Do 6fπ and 6hπ cross in LiH³⁺?

An electron in ℝ³ has H = −½Δ − 3/r_A − 1/r_B in atomic units, with A and B fixed R apart. In ξ = (r_A+r_B)/R and η = (r_B−r_A)/R, the level 6fπ has axial angular momentum m = 1, 2 nodes in ξ and 2 nodes in η, and 6hπ has m = 1, no node in ξ and 4 nodes in η (the names are those of the united atom). Are their energies E(R) ever equal?

Bounds are rounded outwards (lower ones down, upper ones up). The column "apart by at least" and the percentage come from the printed bounds.

6fπ starts from charge 4's 6f as −2/9 − 0.001058R². 4pπ, 5dπ and 6fπ never cross, so at large R they end at −9/32 (n = 4 on A), −9/50 (n = 5 on A) and −1/8 (n = 6 on A), 6fπ with parabolic numbers n₁ = 2, n₂ = 2. There it is about −1/8 − 1/R.
6hπ starts from charge 4's 6h as −2/9 − 0.0003108R². 2pπ, 3dπ, 4fπ, 5gπ and 6hπ never cross, so at large R they end at −9/8 (n = 2 on A), −1/2 (n = 3 on A), −9/32 (n = 4 on A), −9/50 (n = 5 on A) and −1/8 (n = 2 on B) (in a tie B's state is lower, as it feels the larger neighbour), 6hπ with parabolic numbers n₁ = 0, n₂ = 0. There it is about −1/8 − 3/R.
These series put 6fπ lower at small R and 6hπ lower at large R.

With E = −2p²/R², 2r_Ar_B(H−E) is the sum of X = −∂(ξ²−1)∂ + 1/(ξ²−1) + p²(ξ²−1) − 4Rξ on ξ > 1 and Y = −∂(1−η²)∂ + 1/(1−η²) + p²(1−η²) − 2Rη on |η| < 1. 6fπ pairs X's third eigenvalue α with Y's third β, and 6hπ the lowest with the fifth. As α + β grows with p and vanishes at the level, a level is above a trial energy exactly when its α + β > 0 there. On Laguerre and Legendre series, X and Y are diagonal plus a sum of squares. Dropping the squares beyond a cut gives exact floors under α and β, and zeroing the coefficients beyond it gives ceilings.
At R = 4 and p = 1.352, 6fπ has α ≤ −13.6 and β ≤ 13.5, so α + β ≤ −0.1; 6hπ has α ≥ −31.05 and β ≥ 31.18, so α + β ≥ 0.13. So 6fπ < −2(1.352/4)² < 6hπ.
At R = 5 and p = 1.69, 6fπ has α ≥ −14.25 and β ≥ 14.33, so α + β ≥ 0.08; 6hπ has α ≤ −32.1 and β ≤ 31.9, so α + β ≤ −0.2. So 6hπ < −2(1.69/5)² < 6fπ.
Hence they cross between 4 and 5. At 5, cuts at N Laguerre and L Legendre terms give:
N | L | 6hπ | 6fπ | apart by at least | time
4 | 6 | [−0.245, −0.228] | [−0.235, −0.221] | overlap | 8 ms
5 | 8 | [−0.23070, −0.23059] | [−0.22773, −0.22766] | 0.00286 | 8 ms

Bisecting [4, 5], with cuts that enclose each level to 1/30 of their difference before rounding:
R | 6fπ | 6hπ | lower | N, L (each the larger of the two levels')
4.5 | [−0.22904, −0.22903] | [−0.22893, −0.22891] | 6fπ | 6, 9
4.8 | [−0.2284, −0.2283] | [−0.2300, −0.2299] | 6hπ | 6, 9
4.6 | [−0.22883, −0.22881] | [−0.22925, −0.22923] | 6hπ | 6, 9
4.55 | [−0.22893, −0.22892] | [−0.22908, −0.22907] | 6hπ | 6, 9
4.52 | [−0.2289921, −0.2289917] | [−0.2289825, −0.2289824] | 6fπ | 7, 10
4.54 | [−0.228949, −0.228948] | [−0.229048, −0.229045] | 6hπ | 6, 9
4.53 | [−0.228971, −0.228969] | [−0.229016, −0.229014] | 6hπ | 6, 9
A crossing lies in [4.52, 4.53], a range of 0.22%. The product RE falls as R grows, by the virial theorem, so the energy there is between 4.53×(−0.22898)/4.52 ≥ −0.2295 and 4.52×(−0.22899)/4.53 ≤ −0.2284, using long cuts for 6fπ's floor at 4.53 and its ceiling at 4.52.

There, uncertified, 6fπ has kinetic energy 0.219, ⟨ξ⟩ = 2.73 and ⟨η⟩ = −0.13 in its eigenfunctions of X and Y, and 6hπ has 0.243, 3.54 and −0.07, so the slopes differ by 0.024/4.52 ≈ 0.0053. Both have m = 1, yet the non-crossing rule fails, because α is a further conserved quantity: about −13.9 for 6fπ and −31.5 for 6hπ.

Since RE falls, on a stretch [x, y] the difference 6fπ − 6hπ is at least (y × 6fπ's floor at y − x × 6hπ's ceiling at x)/y:
on [9.8, 12], (9.8×0.255 − 12×0.194)/12 ≥ 0.0142;
on [8.5, 9.8], (8.5×0.247 − 9.8×0.205)/9.8 ≥ 0.00923;
on [7.66, 8.5], (7.66×0.243 − 8.5×0.211)/8.5 ≥ 0.00798;
on [7.07, 7.66], (7.07×0.239 − 7.66×0.216)/7.66 ≥ 0.00459;
on [6.64, 7.07], (6.64×0.237 − 7.07×0.219)/7.07 ≥ 0.00358;
on [6.31, 6.64], (6.31×0.236 − 6.64×0.221)/6.64 ≥ 0.00327;
on [6.05, 6.31], (6.05×0.234 − 6.31×0.223)/6.31 ≥ 0.00135;
on [5, 5.042], (5×0.2306 − 5.042×0.2276)/5.042 ≥ 0.00107.
With 9 more such stretches, not shown, that excludes a crossing from 5 to 12.